Thermal magnetization of the spin-½ XY model in a field on the Lieb lattice with two types of bond at T = 10

The infinite Lieb lattice has sites A, B and C in each cell (x,y). With a bare letter meaning cell 0, the bonds of type 1 are the translates of A–B, A–B(−1,0) and A–C; those of type 2 are the translates of A–C(0,−1). Each site has Pauli matrices X, Y, Z, and H is the sum of XᵢXⱼ + YᵢYⱼ over bonds of type 1, −(1/2) XᵢXⱼ − (1/2) YᵢYⱼ over bonds of type 2 and −Zᵢ over sites. Bound ⟨Z₁⟩, where spin 1 is on A, in any equilibrium state at temperature T = 10 that has all of H's symmetries.

Bounds are rounded outwards (lower ones down, upper ones up), unless marked "about". Gaps come from the printed numbers.

In equilibrium no local operator a can lower the free energy, which gives the energy–entropy balance ⟨a†[H,a]⟩/T ≥ ⟨a†a⟩ ln(⟨a†a⟩/⟨aa†⟩). The right side is convex, and so at least its tangent (1 + t)⟨a†a⟩ − c⟨aa†⟩ whenever c ≥ eᵗ.

Number the nearby sites 2 = B, 3 = B(−1,0), 4 = C, 5 = C(0,−1), 6 = A(1,0). Then [H, X₁] = −2iZ₁Y₂ − 2iZ₁Y₃ − 2iZ₁Y₄ + iZ₁Y₅ − 2iY₁ and [H, Z₁] = −2iY₁X₂ + 2iX₁Y₂ − 2iY₁X₃ + 2iX₁Y₃ − 2iY₁X₄ + 2iX₁Y₄ + iY₁X₅ − iX₁Y₅, and so on. Symmetry, with complex conjugation, reduces the averages needed below to m₁ = ⟨Z₁⟩, m₂ = ⟨X₁X₂⟩, m₃ = ⟨X₁X₄⟩, m₄ = ⟨X₁X₅⟩, m₅ = ⟨Z₁Z₂⟩, m₆ = ⟨X₁X₆⟩, m₇ = ⟨X₂X₃⟩, m₈ = ⟨X₂X₄⟩ and m₉ = ⟨X₂X₅⟩. Each inequality is scaled to whole numbers.

For a lower bound:
a = X₁ + iY₁ has ⟨a†a⟩ = 2 − 2m₁, ⟨aa†⟩ = 2 + 2m₁ and ⟨a†[H,a]⟩ = −4 + 4m₁ − 8m₂ − 4m₃ + 2m₄, and with t = 1/4, c = 9/7 gives −23 + 383m₁ − 56m₂ − 28m₃ + 14m₄ ≥ 0.
a = Z₂ − iX₁Y₂ + iY₁X₂ − Z₁ has ⟨a†a⟩ = 4 − 8m₂ − 4m₅, ⟨aa†⟩ = 4 + 8m₂ − 4m₅ and ⟨a†[H,a]⟩ = 16 − 48m₂ − 8m₃ + 4m₄ − 16m₅ + 8m₆ + 8m₇ + 8m₈ − 4m₉, and with t = 1, c = 11/4 gives 23 + 166m₂ − 4m₃ + 2m₄ − 23m₅ + 4m₆ + 4m₇ + 4m₈ − 2m₉ ≥ 0.
Added with weights 3, 1, these make −46 + 1149m₁ − 2m₂ − 88m₃ + 44m₄ − 23m₅ + 4m₆ + 4m₇ + 4m₈ − 2m₉ ≥ 0. As no m exceeds 1 in size, m₁ ≥ −125/1149, about −0.109.

For an upper bound:
a = X₁ − iY₁ has ⟨a†a⟩ = 2 + 2m₁, ⟨aa†⟩ = 2 − 2m₁ and ⟨a†[H,a]⟩ = 4 + 4m₁ − 8m₂ − 4m₃ + 2m₄, and with t = 1/2, c = 5/3 gives 11 − 89m₁ − 12m₂ − 6m₃ + 3m₄ ≥ 0.
a = Z₂ − iX₁Y₂ + iY₁X₂ − Z₁ has ⟨a†a⟩ = 4 − 8m₂ − 4m₅, ⟨aa†⟩ = 4 + 8m₂ − 4m₅ and ⟨a†[H,a]⟩ = 16 − 48m₂ − 8m₃ + 4m₄ − 16m₅ + 8m₆ + 8m₇ + 8m₈ − 4m₉, and with t = 1, c = 11/4 gives 23 + 166m₂ − 4m₃ + 2m₄ − 23m₅ + 4m₆ + 4m₇ + 4m₈ − 2m₉ ≥ 0.
Added with weights 14, 1, these make 177 − 1246m₁ − 2m₂ − 88m₃ + 44m₄ − 23m₅ + 4m₆ + 4m₇ + 4m₈ − 2m₉ ≥ 0. As no m exceeds 1 in size, m₁ ≤ 174/623, about 0.279.

Imposing this for every a on k connected sites, at 12 equally spaced t up to ±0.55, with stationarity and positive density matrices on k + 1 sites, is a semidefinite program. Gaps are relative to the last interval's midpoint, 0.0960.
k | shapes of k sites | unknown averages | m₁ ≥ | m₁ ≤ | gap | time
1 | 3 | 9 | −0.188 | 0.317 | 526% | 0.2 s
2 | 3 | 43 | 0.057 | 0.134 | 80% | 0.4 s
3 | 6 | 227 | 0.072 | 0.120 | 50% | 8 s

At k = 3, the range is [−1.000, 1.000] without the balance inequalities, [0.071, 0.164] with only the negative t, [0.064, 0.121] with only the positive t, and [0.071, 0.121] with four t up to ±0.45. Leaving out stationarity gives [0.066, 0.127]. At other temperatures, with the t spaced to suit, it is [0.023, 0.027] at T = 40, [0.043, 0.056] at T = 20, [0.089, 0.257] at T = 5 and [0.022, 0.467] at T = 5/2.